A particle in a polyiamond of 45 triangles

·· ·· ·· ·· ▼A ▲B ·· ·· ·· ·· ··
·· ·· ▲C ▼D ▲E ▼F ▲G ·· ·· ·· ··
▼H ▲I ▼J ▲K ▼L ▲M ▼N ▲O ▼P ▲Q ··
▲R ▼S ▲T ▼U ▲V ▼W ▲X ▼Y ▲Z ▼a ▲b
▼c ▲d ▼e ▲f ▼g ▲h ▼i ▲j ▼k ▲l ··
·· ▼m ▲n ▼o ▲p ▼q ▲r ▼s ·· ·· ··

These equilateral triangles of side 1 are joined along their common edges. Bound the lowest eigenvalue λ₁ of the continuum −∇² with hard walls. Where is the particle?

Bounds are rounded outwards (lower ones down, upper ones up), and the tabulated levels μ are rounded down. Gaps come from the printed bounds.

The area is 45√3/4, so Faber–Krahn gives λ₁ ≥ 0.9324. Along the three lattice directions, chord lengths ℓ are at most (6, 5, 5) in U, V and W; (5, 5, 5) in K, L, M, N and g; (6, 5, 4) in T, X, Y and Z. Each chord costs at least π²/ℓ², |∇ψ|² is 2/3 of the three squared derivatives' sum, and no triangle, listed or not, has a smaller Σ1/ℓ² than the first, so λ₁ ≥ (2π²/3)(1/36 + 1/25 + 1/25) ≥ 0.7091.

Crouzeix–Raviart functions are linear on each triangle and match only at edge midpoints. Their lowest level μ obeys μu = 16u − 4s, where s sums u over the other edges of an edge's two triangles. By Collatz–Wielandt, the largest s/u for any positive u on the 57 inner edges bounds μ from below:

edge | u | s | s/u ≤
AB | 5 | 17 | 3.400
BF | 17 | 5 + 34 + 24 = 63 | 3.706
CD | 17 | 32 + 29 = 61 | 3.589
CJ | 32 | 17 + 41 + 60 = 118 | 3.688
DE | 29 | 17 + 34 + 56 = 107 | 3.690
EF | 34 | 17 + 29 + 56 + 24 = 126 | 3.706
EL | 56 | 29 + 34 + 72 + 75 = 210 | 3.750
FG | 24 | 17 + 34 + 38 = 89 | 3.709
GN | 38 | 24 + 67 + 52 = 143 | 3.764
HI | 22 | 41 + 40 = 81 | 3.682
IJ | 41 | 32 + 22 + 40 + 60 = 154 | 3.757
IS | 40 | 22 + 41 + 30 + 57 = 150 | 3.750
JK | 60 | 32 + 41 + 72 + 80 = 225 | 3.750
KL | 72 | 56 + 60 + 80 + 75 = 271 | 3.764
KU | 80 | 60 + 72 + 78 + 91 = 301 | 3.763
LM | 75 | 56 + 72 + 67 + 87 = 282 | 3.760
MN | 67 | 38 + 75 + 87 + 52 = 252 | 3.762
MW | 87 | 75 + 67 + 95 + 90 = 327 | 3.759
NO | 52 | 38 + 67 + 33 + 58 = 196 | 3.770
OP | 33 | 52 + 58 + 14 = 124 | 3.758
OY | 58 | 52 + 33 + 76 + 56 = 217 | 3.742
PQ | 14 | 33 + 17 = 50 | 3.572
Qa | 17 | 14 + 35 + 14 = 63 | 3.706
RS | 30 | 40 + 14 + 57 = 111 | 3.700
Rc | 14 | 30 + 22 = 52 | 3.715
ST | 57 | 40 + 30 + 78 + 65 = 213 | 3.737
TU | 78 | 80 + 57 + 65 + 91 = 293 | 3.757
Te | 65 | 57 + 78 + 46 + 63 = 244 | 3.754
UV | 91 | 80 + 78 + 95 + 90 = 343 | 3.770
VW | 95 | 87 + 91 + 90 + 90 = 358 | 3.769
Vg | 90 | 91 + 95 + 75 + 78 = 339 | 3.767
WX | 90 | 87 + 95 + 76 + 80 = 338 | 3.756
XY | 76 | 58 + 90 + 80 + 56 = 284 | 3.737
Xi | 80 | 90 + 76 + 73 + 61 = 300 | 3.750
YZ | 56 | 58 + 76 + 35 + 42 = 211 | 3.768
Za | 35 | 17 + 56 + 42 + 14 = 129 | 3.686
Zk | 42 | 56 + 35 + 42 + 23 = 156 | 3.715
ab | 14 | 17 + 35 = 52 | 3.715
cd | 22 | 14 + 46 + 22 = 82 | 3.728
de | 46 | 65 + 22 + 22 + 63 = 172 | 3.740
dm | 22 | 22 + 46 + 13 = 81 | 3.682
ef | 63 | 65 + 46 + 75 + 51 = 237 | 3.762
fg | 75 | 90 + 63 + 51 + 78 = 282 | 3.760
fo | 51 | 63 + 75 + 25 + 29 = 192 | 3.765
gh | 78 | 90 + 75 + 73 + 56 = 294 | 3.770
hi | 73 | 80 + 78 + 56 + 61 = 275 | 3.768
hq | 56 | 78 + 73 + 30 + 28 = 209 | 3.733
ij | 61 | 80 + 73 + 42 + 32 = 227 | 3.722
jk | 42 | 42 + 61 + 32 + 23 = 158 | 3.762
js | 32 | 61 + 42 + 16 = 119 | 3.719
kl | 23 | 42 + 42 = 84 | 3.653
mn | 13 | 22 + 25 = 47 | 3.616
no | 25 | 51 + 13 + 29 = 93 | 3.720
op | 29 | 51 + 25 + 30 = 106 | 3.656
pq | 30 | 56 + 29 + 28 = 113 | 3.767
qr | 28 | 56 + 30 + 16 = 102 | 3.643
rs | 16 | 32 + 28 = 60 | 3.750

So μ ≥ 16 − 4×49/13 = 12/13, from NO, UV and gh. Liu's bound 1/λ₁ ≤ 1/μ + (0.1893h)² allows for what such functions miss on triangles of side h. With h = 1 it gives λ₁ ≥ 0.8935. From above, take a continuous piecewise linear ψ with these values on the lattice with h = 1/2, where dots lie on the wall:

                 ·   ·   ·
                   ·   0   ·
             ·   ·   ·   2   ·
           ·   3   5   5   4   ·
 ·   ·   ·   5   9  10   9   6   ·   ·   ·
   ·   2   7  11  14  14  12   8   5   2   ·
     ·   7  12  16  18  17  14  10   6   2   ·
   ·   5  11  16  18  19  17  14   9   4   1   ·
 ·   3   8  13  17  18  18  15  11   6   ·   ·   ·
   ·   4   9  13  15  16  14  11   6   2   ·
     ·   4   8  11  12  11   9   5   ·   ·   ·
       ·   3   5   6   6   5   3   ·
         ·   ·   ·   ·   ·   ·   ·

With Σψ² = 7650 and Σψψ′ = 21395 over neighbouring pairs, λ₁ ≤ 32(22950 − 21395)/(22950 + 21395) ≤ 1.123. On finer meshes, the same two methods give:

h | edges | μ | lower | upper | gap/upper | time
1/2 | 249 | 1.04267 | 1.033 | 1.112 | 7.1% | 20 ms
1/4 | 1038 | 1.0607 | 1.058 | 1.085 | 2.5% | 30 ms
1/8 | 4236 | 1.0672 | 1.0665 | 1.0757 | 0.86% | 0.1 s
1/16 | 17112 | 1.06959 | 1.0694 | 1.0727 | 0.31% | 1.4 s (also bounding λ₂ to λ₅)

Given λ₂ ≥ 2.5 from the last mesh, Lehmann–Goerisch with 3261 quartic functions narrows this to 1.071046 ≤ λ₁ ≤ 1.071058.

From the largest down, the probabilities in the best trial state, and in brackets those of the Crouzeix–Raviart eigenvector at h = 1 (both uncertified), are V 8.9% (8.3%), W 8.1% (7.9%), U 7.1% (6.7%), g 7.0% (6.4%), X 6.2% (6.3%), M 5.6% (5.7%), K 4.9% (4.8%), h 4.9% (4.6%), i 4.8% (4.7%), T 4.5% (4.3%), L 4.4% (4.4%), f 4.3% (3.9%) and the other 33 together 29.3% (32.0%).